Bottom of the lowest band, from local energies, in a hexagonal lattice with plane group p6mm

A particle in the infinite continuum has H = −∇² + V, where

V = 0.2 C₁ + 0.2 C₂
C₁ = cos(2x − y) + cos(x − 2y) + cos(x + y)
C₂ = cos 2x + cos 2y + cos(2x − 2y)

The coordinates are the phases bᵢ·r of the cell's reciprocal basis, so ∇² = ∂x² + ∂x∂y + ∂y², with energies in units of ħ²b₁²/2m. Reciprocal vectors G = (h, j) have integer entries, and |G|² = h² + hj + j². Bound the least energy E₀, which is measured from V's mean.

Bounds are rounded outwards (lower ones down, upper ones up). Percentages come from the printed numbers.

Term by term V ≥ −(0.2×3 + 0.2×3) = −1.2, and subdividing the cell proves V ≥ v = −0.501. To improve on E₀ ≥ −0.501, write H = (∇ + ∇S)†·(∇ + ∇S) + ε, with S real and periodic. Here ε = V + ∇²S − |∇S|² is the local energy of exp(−S). The first term is nonnegative and annihilates exp(−S), so min ε ≤ E₀ ≤ max ε (Barta).

Build S from C₁ and C₂. Each symmetrized wave C below has −∇²C = tC, so its coefficient in ∇Cᵢ·∇Cⱼ is that in CᵢCⱼ times (tᵢ + tⱼ − t)/2.

wave | t | size at most
C₁ | 3 | 3
C₂ | 4 | 3
C₃ = cos x + cos y + cos(x − y) | 1 | 3
C₄ = cos(3x − 2y) + cos(3x − y) + cos(2x − 3y) + cos(2x + y) + cos(x − 3y) + cos(x + 2y) | 7 | 6
C₅ = cos 3x + cos 3y + cos(3x − 3y) | 9 | 3
C₆ = cos(4x − 2y) + cos(2x − 4y) + cos(2x + 2y) | 12 | 3
C₇ = cos(4x − 3y) + cos(4x − y) + cos(3x − 4y) + cos(3x + y) + cos(x − 4y) + cos(x + 3y) | 13 | 6
C₈ = cos 4x + cos 4y + cos(4x − 4y) | 16 | 3

C₁² = 3/2 + C₁ + C₅ + (1/2) C₆, so |∇C₁|² = 9/2 + (3/2) C₁ − (3/2) C₅ − (3/2) C₆
C₁C₂ = C₃ + (1/2) C₄ + (1/2) C₇, so ∇C₁·∇C₂ = 3 C₃ − (3/2) C₇
C₂² = 3/2 + C₂ + C₆ + (1/2) C₈, so |∇C₂|² = 6 + 2 C₂ − 2 C₆ − 2 C₈

For S = s₁C₁ + s₂C₂, ε has mean −4.5 s₁² − 6 s₂², and its terms include C₁ times 0.2 − 3 s₁ − 1.5 s₁² and C₂ times 0.2 − 4 s₂ − 2 s₂².

The coefficients 1/15 and 0.05 would make ∇²S cancel V. Tuned for a term-by-term estimate, S = 0.064 C₁ + 0.049 C₂ gives
ε = −0.032838 + 0.001856 C₁ − 0.000802 C₂ − 0.018816 C₃ + 0.006144 C₅ + 0.010946 C₆ + 0.009408 C₇ + 0.004802 C₈.
The waves add up to at most 0.18655 in size, so E₀ ≥ −0.2194.

Tuned for the true minimum, S = 0.054 C₁ + 0.046 C₂ gives
ε = −0.025818 + 0.033626 C₁ + 0.011768 C₂ − 0.014904 C₃ + 0.004374 C₅ + 0.008606 C₆ + 0.007452 C₇ + 0.004232 C₈.
Subdivision proves −0.0784 ≤ ε ≤ 0.163 everywhere.

Since min ε is concave in S, it can be maximized numerically, and then proved by subdivision. The listed waves join S in order of their terms' sizes in the last ε above. The shortfall is measured from the upper end of −0.03337826 ≤ E₀ ≤ −0.03337825, which Ritz's method and a Schur complement give in 523 fully symmetric functions (the ground state is positive, so it has that symmetry).

waves in S | rounded coefficients of C₁, C₂ | E₀ ≥ | relative shortfall | time
C₁ and C₂ | 0.054, 0.046 | −0.0783 | 135% | 28 ms
+ C₃, C₇ | 0.062, 0.047 | −0.0492 | 47% | 40 ms
+ C₄, C₅, C₆, C₈ | 0.065, 0.048 | −0.0354 | 6.1% | 0.1 s
+ 8 more from the previous row's ε | 0.065, 0.049 | −0.03349 | 0.33% | 0.2 s
+ 16 more from the previous row's ε | 0.065, 0.049 | −0.0333794 | 0.0034% | 2.2 s

Add one wave to C₁ and C₂ and optimize again. C₃ with a rounded coefficient of −0.012 gives E₀ ≥ −0.0623 (removing 36% of the shortfall), C₄ with 0.00063 gives −0.0730 (12%), C₅ with 0.00083 gives −0.0767 (3.6%), C₆ with 0.00085 gives −0.0749 (7.6%), C₇ with 0.0011 gives −0.0628 (35%) and C₈ with 0.00011 gives −0.0765 (4.0%).

Second-order perturbation theory gives −0.2²×(3/2)/3 − 0.2²×(3/2)/4 ≈ −0.03500, which is provably too low, by about 4.9% of |E₀|.